O(4) quantum rotors on the triangular tube

Each site of the infinite triangular tube (three legs, joined by a triangle of rungs at every step) has a unit vector n with 4 components, whose squared angular momentum L² has levels l(l + 2). A site has 2 leg bonds and 2 rung bonds.
H = ½ Σ L_i² − 10 Σ_leg n_i·n_j − 10 Σ_rung n_i·n_j.
Bound the ground-state energy per site, e.

Bounds are rounded outwards (lower ones down, upper ones up). Gaps come from the printed bounds.

Write the coupling as −20n·γn, where the matrix γ has 1/4 on leg bonds and 1/4 on rung bonds. Then −1 ≤ γ ≤ 1, and dropping L² gives e ≥ −20. Next give each bond the share |γ_ij| of its ends' kinetic energy. Its ground state is rotation invariant, and there it is |γ_ij| times the pendulum L² − 40 cos θ, with cos θ = n_i·n_j, which is tridiagonal on the zonal harmonics C_l, since cos θ C_l = ((l + 2)C_(l+1) + l C_(l−1))/(2l + 2). Its off-diagonal entries are negative, so putting any positive numbers in place of the C_l bounds it by the least ratio of a row's value to its C_l. Successive ratios C_l/C_(l−1) = 0.698, 0.553, 0.442, 0.359, 0.302, 0.324, 1, 1, … give at least −27.92. The shares add up to ½ per site, so e ≥ −13.960.

Completing a square gives L_i² ≥ div F_i − F_i² for any tangent field F_i. For a matrix B = b(γ), let F_i be the part of (Bn)_i tangent to the sphere, and s = n_i·(Bn)_i. Then L_i² ≥ 3(B_ii − s) + s² − (Bn)_i², and s² − 3s ≥ −9/4. What is left of H is a quadratic form in unit vectors, which its extreme eigenvalue bounds, so
e ≥ (3/2) tr b − 9/8 − ½ max(b² + 40γ),
with the trace taken per site and the maximum over −1 ≤ γ ≤ 1. Closed walks, with steps u = 1/4 and v = 1/4, give tr γ² = 2u² + 2v² = 1/4, tr γ³ = 2v³ = 1/32, tr γ⁴ = 6u⁴ + 24u²v² + 6v⁴ = 9/64, tr γ⁵ = 40u²v³ + 10v⁵ = 25/512 and tr γ⁶ = 20u⁶ + 180u⁴v² + 180u²v⁴ + 22v⁶ = 201/2048, while tr γ = 0.
b = 4.89 − 4.09γ has tr b = 4.89 and b² + 40γ = 23.9121 − 0.0002γ + 16.7281γ² ≤ 40.641, so e ≥ −14.111.
b = 6.25 − 3.83γ − 2.04γ² has tr b = 5.74 and b² + 40γ = 39.0625 − 7.875γ − 10.8311γ² + 15.6264γ³ + 4.1616γ⁴ ≤ 40.145, so e ≥ −12.588.
b = 6.33 − 3.22γ − 1.71γ² − 1.1γ³ has tr b ≈ 5.86813 and b² + 40γ = 40.0689 − 0.7652γ − 11.2802γ² − 2.9136γ³ + 10.0081γ⁴ + 3.762γ⁵ + 1.21γ⁶ ≤ 40.09, so e ≥ −12.368.
The spherical model's b = √(40 − 40γ) has tr b ≥ 6.0069 by Gauss quadrature, so e ≥ −12.115, which is the spin-wave energy less 9/8.

From above, independent rotors with |ψ|² = exp(κ cos θ) have ⟨cos θ⟩ = m(κ) = I₂(κ)/I₁(κ) and energy (3/8)κm − 20m². At κ = 12, m = 0.87785 and e ≤ −11.462. If |ψ|² is the distribution of the directions of correlated Gaussian vectors, the bound is only −10.090.

The table collects the lower bounds, by the degree of b. Gaps to −11.462 are relative to the best trial state's zero-point energy, −11.462 + 20 = 8.538.
method | e ≥ | gap | seconds
single bonds | −13.960 | 29% | –
degree 1 | −14.111 | 31% | 0.005
degree 2 | −12.588 | 13% | 0.008
degree 3 | −12.368 | 11% | 0.01
degree 5 | −12.215 | 8.8% | 0.02
degree 8 | −12.151 | 8.1% | 0.1
square root | −12.115 | 7.6% | 0.1
So −12.115 ≤ e ≤ −11.462. Second-order perturbation theory gives −(100 + 100)/12 ≈ −16.667, below the proved floor. Spin waves give −20 + 3/2 × 6.007 ≈ −10.99, above a trial state.

With N components, the coupling scaled as N(N − 1), and the better lower bound's gap relative to the size of the upper bound:
N | factor | e ≥ (bonds) | e ≥ (square root) | e ≤ | state | gap
2 | 1/6 | −2.456 | −2.233 | −2.103 | product | 6.2%
3 | 1/2 | −7.10 | −6.26 | −5.91 | product | 5.9%
5 | 5/3 | −23.06 | −19.83 | −18.77 | product | 5.6%
9 | 6 | −81.64 | −69.15 | −65.59 | product | 5.4%
16 | 20 | −270.00 | −226.65 | −217.40 | Gaussian | 4.3%
32 | 248/3 | −1109.60 | −926.91 | −907.97 | Gaussian | 2.1%